Ising complete graph of seven spins with a uniform cavity mode

With Pauli matrices X, Y, Z, and no cut-off on the quanta, whose energy is the unit,
H = h + a†a + gV(a + a†), g = 0.2,
h = X₁ + X₂ + X₃ + X₄ + X₅ + X₆ + X₇ − 0.25(Z₁Z₂ + Z₁Z₃ + Z₁Z₄ + Z₁Z₅ + Z₁Z₆ + Z₁Z₇ + Z₂Z₃ + Z₂Z₄ + Z₂Z₅ + Z₂Z₆ + Z₂Z₇ + Z₃Z₄ + Z₃Z₅ + Z₃Z₆ + Z₃Z₇ + Z₄Z₅ + Z₄Z₆ + Z₄Z₇ + Z₅Z₆ + Z₅Z₇ + Z₆Z₇),
V = Z₁ + Z₂ + Z₃ + Z₄ + Z₅ + Z₆ + Z₇.
Enclose the lowest energy E.

Bounds are rounded outwards (lower ones down, upper ones up). Gaps come from the printed numbers.

h has the lowest level −7.805. With |A|² = A†A, dropping |a + gV|² leaves h − 0.04V² ≥ −9.068, where
V² = 7 + 2(Z₁Z₂ + Z₁Z₃ + Z₁Z₄ + Z₁Z₅ + Z₁Z₆ + Z₁Z₇ + Z₂Z₃ + Z₂Z₄ + Z₂Z₅ + Z₂Z₆ + Z₂Z₇ + Z₃Z₄ + Z₃Z₅ + Z₃Z₆ + Z₃Z₇ + Z₄Z₅ + Z₄Z₆ + Z₄Z₇ + Z₅Z₆ + Z₅Z₇ + Z₆Z₇).
The bound ignores the commutators
C = [h, V] = −2i(Y₁ + Y₂ + Y₃ + Y₄ + Y₅ + Y₆ + Y₇),
D = [V, C] = −4(X₁ + X₂ + X₃ + X₄ + X₅ + X₆ + X₇),
C†C = 28 + 8(Y₁Y₂ + Y₁Y₃ + Y₁Y₄ + Y₁Y₅ + Y₁Y₆ + Y₁Y₇ + Y₂Y₃ + Y₂Y₄ + Y₂Y₅ + Y₂Y₆ + Y₂Y₇ + Y₃Y₄ + Y₃Y₅ + Y₃Y₆ + Y₃Y₇ + Y₄Y₅ + Y₄Y₆ + Y₄Y₇ + Y₅Y₆ + Y₅Y₇ + Y₆Y₇).

Eigenstates have ⟨[H, Va]⟩ = ⟨(C − V)a − gV²⟩ = 0. Adding cg times this and its adjoint turns the square into |a + g(1 − c)V − gcC|², and leaves h − g²[(1 + c²)V² − c(1 − c)D + c²C†C]. Its lowest level, a lower bound on E for any c, is at least −9.051 at c = 0.03, −9.043 at 0.05, −9.032 at 0.1, −9.036 at 0.15 and −9.055 at 0.2 (near the best of eleven values tried, 40 ms in all). For c = 0.1 the operator is
h − 0.0404V² + 0.0036D − 0.0004C†C = −0.294 + 0.9856(X₁ + X₂ + X₃ + X₄ + X₅ + X₆ + X₇) − 0.0032(Y₁Y₂ + Y₁Y₃ + Y₁Y₄ + Y₁Y₅ + Y₁Y₆ + Y₁Y₇ + Y₂Y₃ + Y₂Y₄ + Y₂Y₅ + Y₂Y₆ + Y₂Y₇ + Y₃Y₄ + Y₃Y₅ + Y₃Y₆ + Y₃Y₇ + Y₄Y₅ + Y₄Y₆ + Y₄Y₇ + Y₅Y₆ + Y₅Y₇ + Y₆Y₇) − 0.3308(Z₁Z₂ + Z₁Z₃ + Z₁Z₄ + Z₁Z₅ + Z₁Z₆ + Z₁Z₇ + Z₂Z₃ + Z₂Z₄ + Z₂Z₅ + Z₂Z₆ + Z₂Z₇ + Z₃Z₄ + Z₃Z₅ + Z₃Z₆ + Z₃Z₇ + Z₄Z₅ + Z₄Z₆ + Z₄Z₇ + Z₅Z₆ + Z₅Z₇ + Z₆Z₇).

The adiabatic bound works with the coordinate q = (a + a†)/2 instead. The zero-point energy of an oscillator of frequency κ gives a†a ≥ (1 − κ²)q² − (1 − κ)/2, and what is left can be minimized at each q. The lowest level of h + 0.4qV is concave in q, so it lies above its chords, and its slope is at most 2.8 in size. At q = 0, ±0.2, …, ±1.6 it is at least −7.806, −8.079, −8.497, −8.943, −9.405, −9.879, −10.361, −10.85, −11.346. With κ = 0.15 the worst piece is −7.427 − 2.445q + 0.9775q² − 0.425, at q ≈ 1.251, so E ≥ −9.381. A finer and wider grid gives −9.380 at κ = 0.15, and a coherent state at q = 1.2 gives E ≤ −8.920.

Ritz gives −8.385 with 1 quantum, −8.678 with 2, −8.902 with 4 and −8.94744 with 8. From below, E ≥ x if every 128×128 pivot Fₙ = h + n − x − (n + 1)g²VFₙ₊₁⁻¹V is positive, where a completed square shows Fₙ ≥ n/2 for large n. With that and Ritz at 22 quanta, E is in [−8.9476681, −8.9476680] (0.3 s). Relative to the shift from h's level (≈ 1.14) the gaps are 11% (square), 7.4% (commutator) and 38% (adiabatic).

uncertified means | h | V² | D | C†C
lowest level at c = 0 | −7.62 | 36.13 | 15.92 | 16.04
at c = 0.1 | −7.60 | 36.70 | 15.54 | 16.74
Ritz state, with ⟨a†a⟩ ≈ 1.4 | −7.46 | 38.21 | 14.25 | 23.77

As g varies, with the lower bounds on the left:
g | square | commutator (c) | adiabatic (κ) | E | coherent state
0.05 | −7.872 | −7.867 (0.2) | −7.955 (0.8) | [−7.855, −7.854] | −7.805
0.1 | −8.082 | −8.065 (0.15) | −8.271 (0.5) | [−8.021, −8.020] | −7.928
0.15 | −8.466 | −8.438 (0.15) | −8.730 (0.3) | [−8.361, −8.360] | −8.305
0.2 | −9.068 | −9.032 (0.1) | −9.380 (0.15) | [−8.948, −8.947] | −8.920
0.3 | −11.046 | −11.012 (0.05) | −11.416 (0.05) | [−10.946, −10.945] | −10.928
0.4 | −14.122 | −14.088 (0.05) | −14.520 (0.05) | [−14.037, −14.036] | −14.026